Nucleation of superconductivity in a film in a reversing magnetic field

The linearized Ginzburg–Landau operator H = −∂²/∂x² + (−i∂/∂y − A(x))² + V(x) acts in the continuum strip, with ∂ψ/∂x = 0 at x = 0 and ∂ψ/∂x = −½ψ at x = 2.5. The field B = A′ is 2 for 0 < x < 1, 0 for 1 < x < 2 and −0.5 for 2 < x < 2.5, and A(0) = 0. V is 0.5 for 0 < x < 1 and −0.5 for 2 < x < 2.5, and otherwise 0. Enclose E, the bottom of the spectrum.

Bounds are rounded outwards (lower ones down, upper ones up), and the least values of G and the parabolas' minima are rounded down. Gaps come from the printed numbers.

Here A = 2x, 2 and −½x + 3 in turn. For ψ = e^(iky)f(x), the potential for f is (A − k)² + V, with lowest level E(k).

From above, take f = 5 + 4x − x² on 0 < x < 2.5.
x | ∫f² | ∫f′² | ∫Af² | ∫A²f²
0 to 1 | 226/5 | 28/3 | 259/5 | 2568/35
1 to 2 | 376/5 | 4/3 | 752/5 | 1504/5
2 to 2.5 | 6361/160 | 1/6 | 286423/3840 | ≈140.148
The best k is ⟨A⟩ ≈ 1.72825, with energy 0.0676 + 3.2114 − 2.9868 + 0.2560 (the last from V and the boundary), so E ≤ 0.549.

At k = 1.8, for any continuous F, expanding ∫(f′ + Ff)² ≥ 0 bounds E(k) by the least of G = F′ − F² + (A − 1.8)² + V.
x | F | G | least
0 to 0.25 | −1.64x | 2.1 − 7.2x + 1.3104x² | 0.381
0.25 to 0.5 | −0.29 − 0.48x | 3.1759 − 7.4784x + 3.7696x² | 0.379
0.5 to 0.75 | −0.57 + 0.08x | 3.4951 − 7.1088x + 3.9936x² | 0.409
0.75 to 1 | −0.6 + 0.12x | 3.5 − 7.056x + 3.9856x² | 0.377
1 to 1.25 | −1.04 + 0.56x | −0.4816 + 1.1648x − 0.3136x² | 0.369
1.25 to 1.5 | −0.89 + 0.44x | −0.3121 + 0.7832x − 0.1936x² | 0.364
1.5 to 1.75 | −0.83 + 0.4x | −0.2489 + 0.664x − 0.16x² | 0.387
1.75 to 2 | −0.76 + 0.36x | −0.1776 + 0.5472x − 0.1296x² | 0.383
2 to 2.25 | −1.88 + 0.92x | −1.6744 + 2.2592x − 0.5964x² | 0.389
2.25 to 2.5 | −2.24 + 1.08x | −2.9976 + 3.6384x − 0.9164x² | 0.370
The boundary terms have the right sign, as F(0) = 0 ≥ 0 and F(2.5) = 0.46 ≤ 0.5, so E(1.8) ≥ 0.364, against an uncertified estimate of 0.497.

A ranges from 0 to 2, and beyond those k the potential only rises. In between, E(k) − k² is a minimum of functions linear in k, so it's concave and lies above its chords. Fine step potentials bound E(k) at each node:
k | E(k) ≥ | parabola below E back to the last node (rounded) | its minimum
0 | 2.295 | – | –
1.4 | 0.629 | k² − 2.5900k + 2.2950 | 0.617 at 1.30
1.8 | 0.497 | k² − 3.5300k + 3.6110 | 0.495 at 1.77
2 | 0.525 | k² − 3.6600k + 3.8450 | 0.496 at 1.83
The weakest stretch, 1.4 to 1.8, gives E ≥ 0.495.

Finite elements at k = 1.815 give E ≤ 0.496900. Adding nodes where the bound is weakest, with each E(k) bounded to five places:
nodes | weakest k | lower | gap/max abs(B) | seconds
2 | 1.44 | 0.21 | 0.14 | 0.05
4 | 1.77 | 0.49590 | 5.0e-4 | 0.08
7 | 1.81 | 0.496849 | 2.6e-5 | 0.1
With 7 nodes, the parabolas stay above the unrounded upper bound outside [1.8, 1.84], so any minimizing k lies there.

At k = 1.815, ⟨x⟩ ≈ 1.57, ⟨(A − k)²⟩ ≈ 0.148 and E″ ≈ 1.7, and the regions hold 0.1916, 0.5176 and 0.2908 of the state (uncertified).